Ising model on the stuffed kagome lattice: how to share the energy among clusters

The infinite stuffed kagome lattice consists of the integer points (x, y), of type A where x and y are both even and B elsewhere, with metric R² = x² + xy + y². Each site has a spin σ = ±1, and H = Σ J σᵢσⱼ, counting each pair once, with couplings labelled by symmetry class.

class | R² | example | pairs per site
1 | 1 | (0,0) to (1,0), A–B | 3/2
1′ | 1 | (1,0) to (0,1), B–B | 3/2
2 | 3 | (0,0) to (1,1), A–B | 3/2
2′ | 3 | (−1,0) to (0,1), B–B | 3/2

Bound the ground-state energy per site, E₀, for (J₁, J₁′, J₂, J₂′) = (3, 2, 1, 2), (−3, −1, 1, 2) and (−8, 4, 3, 4).

With spatial averages C = ⟨σᵢσⱼ⟩, the energy per site is E = (3/2)J₁C₁ + (3/2)J₁′C₁′ + (3/2)J₂C₂ + (3/2)J₂′C₂′. If a cluster's energy ε averages to E over its symmetry images, then E₀ ≥ min ε. Equal shares divide each coefficient by the number of such terms in the cluster. Optimized shares, from a linear program, move weight between terms that are congruent under the lattice's symmetries. Consistent marginals also allow differences of congruent products that are not in H, which average to zero too. Every bound is checked exactly on all states. The clusters need not be nested, and a site's letter also stands for its value.

sites | cluster | terms in C₁, C₁′, C₂, C₂′ | states up to symmetry
4 | a (2,−1), b (0,0), c (1,0), d (1,1) | 1, 2, 2, 1 | 12
6 | a (1,0), b (2,0), c (0,1), d (2,1), e (0,2), f (1,2) | 4, 2, 4, 2 | 24
7 | a (1,0), b (2,0), c (0,1), d (1,1), e (2,1), f (0,2), g (1,2) | 6, 6, 4, 2 | 48
9 | a (1,−1), b (2,−1), c (−1,0), d (0,0), e (1,0), f (2,0), g (3,0), k (0,1), l (1,1) | 8, 6, 4, 6 | 176
13 | a (1,−2), b (−1,−1), c (0,−1), d (1,−1), e (2,−1), f (−1,0), g (0,0), k (1,0), l (−2,1), m (−1,1), o (0,1), p (1,1), r (−1,2) | 6, 18, 6, 12 | 828

The 6-site cluster can be checked by hand. The table below lists its states up to symmetry and a flip of all spins, with their sums of the terms in C₁, C₁′, C₂, C₂′, and their energies.
For (3, 2, 1, 2), equal shares for (C₁, C₁′, C₂, C₂′) are (9/8, 3/2, 3/8, 3/2), which gives ε₁ ≥ −6.
For (−3, −1, 1, 2), equal shares are (−9/8, −3/4, 3/8, 3/2), which gives ε₂ ≥ −9/2.
For (−8, 4, 3, 4), equal shares are (−3, 3, 9/8, 3), which gives ε₃ ≥ −33/2.

abcdef | sums of its terms | 8ε₁ | 8ε₂ | 8ε₃
++++++ | 4, 2, 4, 2 | 96 | −12 | 36
+++++− | 2, 0, 2, 0 | 24 | −12 | −30
++++−+ | 0, 2, 0, 2 | 48 | 12 | 96
++++−− | 2, 0, −2, 0 | 12 | −24 | −66
+++−+− | 0, 2, 0, −2 | 0 | −36 | 0
+++−−+ | −2, 0, 2, 0 | −12 | 24 | 66
+++−−− | 0, 2, 0, −2 | 0 | −36 | 0
++−++− | 0, −2, 0, 2 | 0 | 36 | 0
++−+−− | 4, −2, −4, 2 | 24 | −12 | −132
++−−++ | 0, −2, 0, −2 | −48 | −12 | −96
++−−+− | −2, 0, −2, 0 | −24 | 12 | 30
++−−−+ | 0, −2, 0, −2 | −48 | −12 | −96
+−++−+ | −4, 2, −4, 2 | 0 | 36 | 156
+−−++− | −4, −2, 4, 2 | −24 | 84 | 132

For (3, 2, 1, 2), take σ = −1 only where y ≡ 0 mod 2 (4-site cell). Its moments (C₁, C₁′, C₂, C₂′) are (−1/3, −1/3, −1/3, −1/3), so E₀ ≤ −4. The table gives a lowest state of each cluster under equal shares, and its lower bounds. Gaps, in brackets, are relative to the ordering energy (a uniformly random configuration’s energy minus this one’s), 4. Consistent marginals gain nothing over optimized shares on these clusters. An entry “same” repeats the bound to its left.

sites | lowest state | equal | optimized
4 | ++−− | −15/2 (88%) | same
6 | ++−−++ | −6 (50%) | same
7 | ++−−−++ | −11/2 (38%) | −4
9 | +−+−+−+−+ | −17/4 (6.3%) | −4
13 | ++−+−+−+−+−++ | −4 | same

So E₀ = −4. On 7 sites equal shares pick ++−−−++, which, averaged over the cluster's symmetries, gives ⟨ad⟩ = 0 but ⟨ac⟩ = −1, although these are congruent.

For (−3, −1, 1, 2), take σ = −1 only where y ≡ 0, 3 mod 4 (8-site cell). Its moments are (1/3, 1/3, −1/3, −1/3), so E₀ ≤ −7/2. Gaps, in brackets, are relative to the ordering energy, 7/2. Consistent marginals gain nothing over optimized shares on these clusters.

sites | lowest state | equal | optimized
4 | +++− | −15/2 (114%) | same
6 | +++−+− | −9/2 (29%) | same
7 | ++++−+− | −5 (43%) | −7/2
9 | +++++++−− | −15/4 (7.1%) | −7/2
13 | +−++−+++++++− | −5 (43%) | −7/2

So E₀ = −7/2. On 7 sites equal shares pick ++++−+−, which gives ⟨bd⟩ = 1 but ⟨ab⟩ = 0.

For (−8, 4, 3, 4), take σ = −1 only at (0,0), (1,0), (1,1), (1,3), with periods (2,0), (−2,4) (8-site cell). Its moments are (1/3, −1/3, −1/3, −1/3), so E₀ ≤ −19/2. Gaps, in brackets, are relative to the ordering energy, 19/2. Consistent marginals gain nothing over optimized shares on these clusters.

sites | lowest state | equal | optimized
4 | +++− | −18 (89%) | same
6 | ++−+−− | −33/2 (74%) | same
7 | ++−+−++ | −12 (26%) | −19/2
9 | +−−++−++− | −23/2 (21%) | −19/2
13 | ++−−+−−−+−−++ | −25/2 (32%) | −19/2

So E₀ = −19/2.

The linear programs for the two largest clusters took 0.07 s on 9 sites and 0.2 s on 13 sites.